Intermediate Hamiltonians for a potential that changes its power

In the continuum in three dimensions, H = −∇² + V(r) (ħ = 1, mass ½), with V(r) = 30r⁴/(1 + r²). Bound the lowest level E with ℓ = 0 and with ℓ = 1, by splitting off a solvable harmonic Hamiltonian H₀ and projecting the rest on N functions. Errors, in brackets, are relative to the kinetic energy.

Bounds are rounded outwards (lower ones down, upper ones up). Errors come from the printed numbers; those marked "under" are worst cases, rounded up.

Write H = H₀ + W with W > 0. By Cauchy–Schwarz, W ≥ Σ|i⟩(B⁻¹)ᵢⱼ⟨j| for any N functions, where Bᵢⱼ = ⟨i|1/W|j⟩. Bazley takes H₀'s lowest eigenstates, so the levels are bounded below by those of an N×N matrix, but capped at the first level of H₀ that is left out. Ritz's upper bound uses ⟨i|W|j⟩ in place of B⁻¹. Integrals and eigenvalues are enclosed in interval arithmetic, and errors are measured from the middle of a validated node count's interval. The tables give that matrix's lowest eigenvalue, the cap, and the resulting bounds.

For ℓ = 0, 9.92880940 < E < 9.92880941, with a kinetic energy near 6.12, and the next level is between 27.86472 and 27.86473, with a kinetic energy near 16.5. The base potential 29.16r² − 20.9 leaves W = 20.9 − 29.16r² + 30r⁴/(1 + r²). H₀'s levels begin −4.7, 16.9 and 38.5, and its first two reduced radial functions are r e^(−27r²/10) and (1 − 18r²/5)r e^(−27r²/10). In the first, ⟨1/W⟩ ≈ 0.0702833, whose inverse 14.2281 replaces ⟨W⟩ ≈ 15.2354. For N = 2, with normalized functions, B ≈ [[0.0702832775, −0.0222911415], [−0.0222911415, 0.114880534]] and B⁻¹ ≈ [[15.1611728, 2.94183737], [2.94183737, 9.27552193]].
N | matrix's lowest | cap | lower | Ritz | lower, next level
1 | 9.528 | 16.9 | 9.52 (6.7%) | 10.54 (10%) | 16.9 (66%)
2 | 9.928496 | 38.5 | 9.92849 (0.0052%) | 9.928857 (0.00078%) | 26.7 (7.1%)
3 | 9.92879298 | 60.1 | 9.928792 (0.00028%) | 9.9288115 (0.000034%) | 27.844 (0.13%)
4 | 9.92880773 | 81.7 | 9.9288077 (0.000028%) | 9.92880953 (2.0×10⁻⁶%) | 27.86435 (0.0023%)

Lowering the base to 29.16r² − 53 makes W more nearly constant, but lowers the caps. In its lowest state, ⟨1/W⟩ ≈ 0.0212428, whose inverse 47.0748 replaces ⟨W⟩ ≈ 47.3354. For N = 2, with normalized functions, B ≈ [[0.02124277292, −0.001604902580], [−0.001604902580, 0.02342043902]] and B⁻¹ ≈ [[47.31981557, 3.242624702], [3.242624702, 42.91995107]].
N | matrix's lowest | cap | lower | Ritz | lower, next level
1 | 10.275 | −15.2 | −15.2 (411%) | 10.54 (10%) | −15.2 (261%)
2 | 9.92881264 | 6.4 | 6.40 (58%) | 9.928857 (0.00078%) | 6.4 (130%)
3 | 9.928808433 | 28 | 9.92880843 (0.000016%) | 9.9288115 (0.000034%) | 27.864699 (under 0.0002%)
The cap sets the lower bound on E at N = 1 and 2.
The lowered base gives the better lower bound on E at N = 3.

For ℓ = 1, 18.0307220 < E < 18.0307222, with a kinetic energy near 11.0, and the next level is between 37.16964 and 37.16965, with a kinetic energy near 21.8. With the base 29.16r² − 20.9, H₀'s levels begin 6.1, 27.7 and 49.3, and its first two reduced radial functions are r²e^(−27r²/10) and (1 − 54r²/25)r²e^(−27r²/10). In the first, ⟨1/W⟩ ≈ 0.0884839, whose inverse 11.3015 replaces ⟨W⟩ ≈ 12.5215. For N = 2, with normalized functions, B ≈ [[0.088483918, −0.033961330], [−0.033961330, 0.14566904]] and B⁻¹ ≈ [[12.41216, 2.893775], [2.893775, 7.539532]].
N | matrix's lowest | cap | lower | Ritz | lower, next level
1 | 17.401 | 27.7 | 17.40 (5.7%) | 18.63 (5.4%) | 27.7 (43%)
2 | 18.02569 | 49.3 | 18.0256 (0.047%) | 18.03161 (0.0081%) | 35.7 (6.7%)
3 | 18.0306798 | 70.9 | 18.030679 (0.00039%) | 18.0307260 (0.000035%) | 37.122 (0.22%)
4 | 18.03071981 | 92.5 | 18.0307198 (0.000021%) | 18.03072224 (under 3×10⁻⁶%) | 37.1681 (0.0071%)

Lowering the base to 29.16r² − 53 makes W more nearly constant, but lowers the caps. In its lowest state, ⟨1/W⟩ ≈ 0.02255317, whose inverse 44.3397 replaces ⟨W⟩ ≈ 44.6215. For N = 2, with normalized functions, B ≈ [[0.02255317039, −0.001791661035], [−0.001791661035, 0.02429524226]] and B⁻¹ ≈ [[44.6009567, 3.28911296], [3.28911296, 41.4028790]].
N | matrix's lowest | cap | lower | Ritz | lower, next level
1 | 18.340 | −4.4 | −4.4 (204%) | 18.63 (5.4%) | −4.4 (191%)
2 | 18.0307383 | 17.2 | 17.20 (7.6%) | 18.03161 (0.0081%) | 17.2 (92%)
3 | 18.03072006 | 38.8 | 18.0307200 (0.000019%) | 18.0307260 (0.000035%) | 37.16935 (0.0014%)
The cap sets the lower bound on E at N = 1 and 2.
The lowered base gives the better lower bound on E at N = 3.